A lower bound worked in full for SNO⁻ with N–S at 2.1 Å, (4e, 4o)

The model geometry is Cs, with these bond lengths in Å: N–O 1.22; N–S 1.72. Angle: S–N–O 118°. From there N–S is set to 2.1 Å, the pieces moving rigidly. H is the Coulomb Hamiltonian of 4 electrons in the 4 natural orbitals of a ¹A′ CASSCF/def2-SVP solution, with 14 inner orbitals (12 a′, 2 a″) kept full.

Orbitals (Cs labels; main atomic weights):
1 (a′): σ(N–S); N 2p 55%, S 3p 40%
2 (a″): π(N–O); O 2p 61%, N 2p 39%
3 (a″): π*(N–O); N 2p 59%, O 2p 38%
4 (a′): σ*(N–S); S 3p 56%, N 2p 31%

With E_pq = Σ_σ a†_pσ a_qσ, and leaving out the constant energy of the nuclei and inner orbitals, H = Σ h_pq E_pq + ½ Σ (pq|rs)(E_pq E_rs − δ_qr E_ps). The integrals below, rounded to whole millihartrees (mEh), define this finite model, whose lower bounds say nothing about the continuum. Those not related to them by permutation symmetry are zero.
h₁₁ = −1426, h₂₂ = −1694, h₃₃ = −1407, h₄₄ = −1060, h₁₄ = 367, h₂₃ = −75
(11|11) = 484, (22|22) = 586, (33|33) = 617, (44|44) = 492, (11|22) = 369, (11|33) = 415, (11|44) = 476, (22|33) = 581, (22|44) = 351, (33|44) = 399
(12|12) = 9, (13|13) = 15, (14|14) = 167, (23|23) = 196, (24|24) = 8, (34|34) = 15
(11|14) = −96, (11|23) = 86, (12|13) = 10, (12|24) = −8, (12|34) = −9, (13|24) = −8, (13|34) = −14, (14|22) = −135, (14|23) = −48, (14|33) = −161, (14|44) = −73, (22|23) = −69, (23|33) = −15, (23|44) = 84, (24|34) = 9

Enclose its lowest singlet energy E by a trial state and a certificate short enough to check.

Energy bounds are rounded outwards (lower ones down, upper ones up), and floors on eigenvalues and the certificate's constant are rounded down. Gaps come from the printed energies.

The determinant Φ with occupations |2200⟩ has E₀ = 2h₁₁ + 2h₂₂ + (11|11) + (22|22) + 4(11|22) − 2(12|12) = −3712. These orthogonal functions have its spin:
E₃₂²Φ/2, with coupling to Φ (23|23) = 196, lies −2h₂₂ + 2h₃₃ − (22|22) + (33|33) − 4(11|22) + 4(11|33) + 2(12|12) − 2(13|13) = 777 above it
E₄₁²Φ/2, with coupling to Φ (14|14) = 167, lies −2h₁₁ + 2h₄₄ − (11|11) + (44|44) − 4(11|22) + 4(22|44) + 2(12|12) − 2(24|24) = 670 above it
E₃₁²E₄₂²Φ/4, with coupling to Φ 0
E₃₂E₄₁Φ, with squared norm 4 and coupling to Φ −2(13|24) + 4(14|23) = −176
On Φ and these, H − E₀ has the lower triangle [0; 196, 777; 167, 0, 670; 0, 167, 196, 1453; −176, −174, −174, −176, 4222]. The coefficients 1, −0.23, −0.23, 0.06, 0.02 give E ≤ −3712 − 97.7937/1.111 ≤ −3800.02. Full CI, which is numerically exact, gives E ≤ −3801.340, so the correlation energy E₀ − E is 89.340 mEh.

On 4 electrons, H is a sum over pairs of K = (h + h′)/3 + v, where h and h′ act on the pair's two electrons and v is their repulsion. A singlet has on average 3 singlet and 3 triplet pairs. Each costs at least K's lowest eigenvalue for its spin (the D condition). The normalized pair 11 has 2×(−1426)/3 + 484 = −466.7, and 12 has (−1426 − 1694)/3 + 369 ± 9. Here are K's blocks, as rounded lower triangles, each with a floor on its eigenvalues that was proved by exact elimination.
Singlet 11, 14, 22, 23, 33, 44: [−466.7; 37.2, −185.7; 9.0, −11.3, −543.3; 14.1, −17.0, −132.9, −256.7; 15.0, −19.8, 196.0, −56.6, −321.0; 167.0, 69.8, 8.0, 12.7, 15.0, −214.7] ≥ −676.8
Singlet 12, 13, 24, 34: [−662.0; 71.0, −514.3; −20.7, −57.0, −559.0; −56.0, −52.7, 68.0, −408.3] ≥ −695.2
Triplet 12, 13, 24, 34: [−680.0; 51.0, −544.3; 4.7, 39.0, −575.0; 40.0, 24.7, 50.0, −438.3] ≥ −702.1
Triplet 14, 23: [−519.7; −1.0, −648.7] ≥ −648.8
So E ≥ −3×695.2 − 3×702.1 = −4191.9, a gap of 437% of the correlation energy.

Holes give the Q condition. The full shell has the Fock elements F₁₁ = −1426 + 484 + 2×369 − 9 + 2×415 − 15 + 2×476 − 167 = 1387, F₂₂ = −1694 + 586 + 2×369 − 9 + 2×581 − 196 + 2×351 − 8 = 1281, F₃₃ = −1407 + 617 + 2×415 − 15 + 2×581 − 196 + 2×399 − 15 = 1774, F₄₄ = −1060 + 492 + 2×476 − 167 + 2×351 − 8 + 2×399 − 15 = 1694, F₁₄ = −372 and F₂₃ = 162, and the energy tr(h + F) = 549. Its 4 holes have −F for h and the same repulsion, and form 3 singlet and 3 triplet pairs.
Singlet 11, 14, 22, 23, 33, 44: [−440.7; 39.6, −384.0; 9.0, −11.3, −268.0; 14.1, −17.0, −173.9, −241.3; 15.0, −19.8, 196.0, −97.6, −565.7; 167.0, 72.1, 8.0, 12.7, 15.0, −637.3] ≥ −739.0
Singlet 12, 13, 24, 34: [−511.3; 42.0, −623.7; −19.0, −57.0, −632.7; −56.0, −51.0, 39.0, −742.0] ≥ −769.8
Triplet 12, 13, 24, 34: [−529.3; 22.0, −653.7; 3.0, 39.0, −648.7; 40.0, 23.0, 21.0, −772.0] ≥ −783.1
Triplet 14, 23: [−718.0; −1.0, −633.3] ≥ −718.1
So E ≥ 549 − 3×769.8 − 3×783.1 = −4109.7, a gap of 345%.

Subtracting squares first does better. Let γ_pq = ⟨E_pq⟩ and Γ_pq,rs = Σ_στ ⟨a†_pσ a†_qτ a_sτ a_rσ⟩ = Γ_qp,sr = Γ_rs,pq in a real state, so that ⟨H⟩ = Σ h_pq γ_pq + ½ Σ (pr|qs) Γ_pq,rs. ‖B‖² is ⟨B†B⟩ summed over any spin components, P†_pq = a†_p↑a†_q↓ + a†_q↑a†_p↓ (one term if p = q), and σ_pq = a†_p σ a_q with Pauli's matrices.
s₁ = ‖P†₂₂ − 0.89P†₂₃ + 0.23P†₃₃‖² = 2.6371 − 1.7921γ₂₂ − 0.845γ₃₃ + 2.1894γ₂₃ + 0.5Γ₂₂,₂₂ + 0.7921Γ₂₃,₂₃ + 0.7921Γ₂₃,₃₂ + 0.02645Γ₃₃,₃₃ − 1.78Γ₂₂,₂₃ + 0.23Γ₂₂,₃₃ − 0.4094Γ₂₃,₃₃
s₂ = ‖E₂₃ − 0.6E₁₄ + 0.29E₃₂ − 0.25E₄₁‖² = 0.0625γ₁₁ + 0.0841γ₂₂ + γ₃₃ + 0.36γ₄₄ + 0.4225Γ₁₄,₄₁ + 1.0841Γ₂₃,₃₂ + 0.3Γ₁₁,₄₄ − 0.848Γ₁₂,₄₃ − 1.345Γ₁₃,₄₂ + 0.58Γ₂₂,₃₃
s₃ = ‖P†₁₁ + 0.23P†₄₄ + 0.11P†₃₃ + 0.06P†₂₂‖² = 1.0686 − γ₁₁ − 0.0036γ₂₂ − 0.0121γ₃₃ − 0.0529γ₄₄ + 0.5Γ₁₁,₁₁ + 0.0018Γ₂₂,₂₂ + 0.00605Γ₃₃,₃₃ + 0.02645Γ₄₄,₄₄ + 0.06Γ₁₁,₂₂ + 0.11Γ₁₁,₃₃ + 0.23Γ₁₁,₄₄ + 0.0066Γ₂₂,₃₃ + 0.0138Γ₂₂,₄₄ + 0.0253Γ₃₃,₄₄
s₄ = ‖σ₂₃ − 0.23σ₃₂ + 0.05σ₄₁‖² = 0.0075γ₁₁ + 0.1587γ₂₂ + 3γ₃₃ − 0.005Γ₁₄,₁₄ − 0.0025Γ₁₄,₄₁ − 2.1058Γ₂₃,₂₃ − 1.0529Γ₂₃,₃₂ − 0.2Γ₁₂,₃₄ − 0.1Γ₁₂,₄₃ + 0.046Γ₁₃,₂₄ + 0.023Γ₁₃,₄₂ + 1.38Γ₂₂,₃₃
s₅ = ‖E₁₄ + 0.22E₄₁ − 0.11E₃₂ − 0.11E₃₃‖² = 0.0484γ₁₁ + 0.0121γ₂₂ + 0.0121γ₃₃ + γ₄₄ + 0.0242γ₂₃ + 1.0484Γ₁₄,₄₁ + 0.0121Γ₂₃,₃₂ + 0.0121Γ₃₃,₃₃ + 0.44Γ₁₁,₄₄ − 0.22Γ₁₂,₄₃ − 0.0484Γ₁₃,₄₂ − 0.2684Γ₁₃,₄₃ + 0.0242Γ₂₃,₃₃
s₆ = ‖P†₁₁ + 0.6P†₁₄ + 0.21P†₄₄‖² = 1.7641 − 1.36γ₁₁ − 0.4041γ₄₄ − 1.452γ₁₄ + 0.5Γ₁₁,₁₁ + 0.36Γ₁₄,₁₄ + 0.36Γ₁₄,₄₁ + 0.02205Γ₄₄,₄₄ + 1.2Γ₁₁,₁₄ + 0.21Γ₁₁,₄₄ + 0.252Γ₁₄,₄₄
s₇ = ‖E₁₃ + 0.79E₁₂ − 0.52E₄₃‖² = 0.6241γ₂₂ + 1.2704γ₃₃ + 1.58γ₂₃ + 0.6241Γ₁₂,₂₁ + Γ₁₃,₃₁ + 0.2704Γ₃₄,₄₃ + 1.58Γ₁₂,₃₁ − 0.8216Γ₁₃,₂₄ − 1.04Γ₁₃,₃₄
s₈ = ‖E₂₄ + 0.77E₃₄ − 0.69E₂₁‖² = 0.4761γ₁₁ + 1.5929γ₄₄ − 1.38γ₁₄ + 0.4761Γ₁₂,₂₁ + Γ₂₄,₄₂ + 0.5929Γ₃₄,₄₃ − 1.38Γ₁₂,₂₄ − 1.0626Γ₁₃,₂₄ + 1.54Γ₂₄,₄₃

In ⟨H⟩ − 154.4s₁ − 71s₂ − 120s₃ − 63.9s₄ − 115s₅ − 40.2s₆ − 11s₇ − 12.8s₈, these coefficients change:
constant: −2.6371×154.4 − 1.0686×120 − 1.7641×40.2 ≥ −606.32
γ₁₁: −1426 − 0.0625×71 + 120 − 0.0075×63.9 − 0.0484×115 + 1.36×40.2 − 0.4761×12.8 ≈ −1267.9
γ₂₂: −1694 + 1.7921×154.4 − 0.0841×71 + 0.0036×120 − 0.1587×63.9 − 0.0121×115 − 0.6241×11 ≈ −1441.24
γ₃₃: −1407 + 0.845×154.4 − 71 + 0.0121×120 − 3×63.9 − 0.0121×115 − 1.2704×11 ≈ −1553.15
γ₄₄: −1060 − 0.36×71 + 0.0529×120 − 115 + 0.4041×40.2 − 1.5929×12.8 ≈ −1198.36
γ₁₄: 734 + 1.452×40.2 + 1.38×12.8 ≈ 810.03
γ₂₃: −150 − 2.1894×154.4 − 0.0242×115 − 1.58×11 ≈ −508.21
Γ₁₁,₁₁: 242 − 0.5×120 − 0.5×40.2 = 161.9
Γ₁₂,₂₁: 9 − 0.6241×11 − 0.4761×12.8 ≈ −3.96
Γ₁₃,₃₁: 15 − 11 = 4
Γ₁₄,₁₄: 476 + 0.005×63.9 − 0.36×40.2 ≈ 461.85
Γ₁₄,₄₁: 167 − 0.4225×71 + 0.0025×63.9 − 1.0484×115 − 0.36×40.2 ≈ 2.12
Γ₂₂,₂₂: 293 − 0.5×154.4 − 0.0018×120 ≈ 215.58
Γ₂₃,₂₃: 581 − 0.7921×154.4 + 2.1058×63.9 ≈ 593.26
Γ₂₃,₃₂: 196 − 0.7921×154.4 − 1.0841×71 + 1.0529×63.9 − 0.0121×115 ≈ 62.62
Γ₂₄,₄₂: 8 − 12.8 = −4.8
Γ₃₃,₃₃: 308.5 − 0.02645×154.4 − 0.00605×120 − 0.0121×115 ≈ 302.3
Γ₃₄,₄₃: 15 − 0.2704×11 − 0.5929×12.8 ≈ 4.44
Γ₄₄,₄₄: 246 − 0.02645×120 − 0.02205×40.2 ≈ 241.94
Γ₁₁,₁₄: −192 − 1.2×40.2 = −240.24
Γ₁₁,₂₂: 9 − 0.06×120 = 1.8
Γ₁₁,₃₃: 15 − 0.11×120 = 1.8
Γ₁₁,₄₄: 167 − 0.3×71 − 0.23×120 − 0.44×115 − 0.21×40.2 ≈ 59.06
Γ₁₂,₂₄: −16 + 1.38×12.8 ≈ 1.66
Γ₁₂,₃₁: 20 − 1.58×11 = 2.62
Γ₁₂,₃₄: −16 + 0.2×63.9 = −3.22
Γ₁₂,₄₃: −96 + 0.848×71 + 0.1×63.9 + 0.22×115 ≈ −4.1
Γ₁₃,₂₄: −18 − 0.046×63.9 + 0.8216×11 + 1.0626×12.8 ≈ 1.7
Γ₁₃,₃₄: −28 + 1.04×11 = −16.56
Γ₁₃,₄₂: −96 + 1.345×71 − 0.023×63.9 + 0.0484×115 ≈ 3.59
Γ₁₃,₄₃: −322 + 0.2684×115 ≈ −291.13
Γ₁₄,₄₄: −146 − 0.252×40.2 ≈ −156.13
Γ₂₂,₂₃: −138 + 1.78×154.4 ≈ 136.83
Γ₂₂,₃₃: 196 − 0.23×154.4 − 0.58×71 − 0.0066×120 − 1.38×63.9 ≈ 30.33
Γ₂₂,₄₄: 8 − 0.0138×120 ≈ 6.34
Γ₂₃,₃₃: −30 + 0.4094×154.4 − 0.0242×115 ≈ 30.43
Γ₂₄,₄₃: 18 − 1.54×12.8 ≈ −1.71
Γ₃₃,₄₄: 15 − 0.0253×120 ≈ 11.96
Sharing each, unrounded, among its equal moments gives new integrals, and a new K.
Singlet 11, 14, 22, 23, 33, 44: [−521.47; 21.05, −358.12; 1.80, −11.31, −529.66; 14.14, −17.00, −23.03, −342.25; 1.80, −19.80, 30.33, −98.27, −430.83; 59.06, 80.53, 6.34, 12.73, 11.96, −315.03] ≥ −538.71
Singlet 12, 13, 24, 34: [−538.01; 2.61, −521.35; 0.84, 2.65, −533.66; −3.66, −18.84, −1.56, −513.73] ≥ −538.67
Triplet 12, 13, 24, 34: [−530.09; −0.01, −529.35; 0.83, −0.95, −524.06; 0.44, 2.28, 0.15, −522.60] ≥ −530.23
Triplet 14, 23: [−362.36; −1.00, −467.48] ≥ −467.50
So E ≥ −606.32 − 3×538.71 − 3×530.23 = −3813.14, a gap of 13%, and with the short trial state −3813.14 ≤ E ≤ −3800.02.

What each square buys, with the weights optimized afresh each time:
square | E ≥ with those up to it | E ≥ with all but it
s₁ | −3967.7 | −4021
s₂ | −3919.7 | −3896.6
s₃ | −3880.3 | −3864.1
s₄ | −3847.9 | −3871.2
s₅ | −3840.8 | −3828.6
s₆ | −3831.7 | −3836.2
s₇ | −3820.0 | −3823.3
s₈ | −3813.0 | −3820.0

A semidefinite program over all squares of aa, a†a† and a†a (DQG) certifies −3804.16 (a gap of 3.2%, in 0.02 s). Adding T1 and T2′, the sums of two squares of cubic operators whose three-electron terms cancel, gives −3801.423 (a gap of 0.093%, in 0.04 s).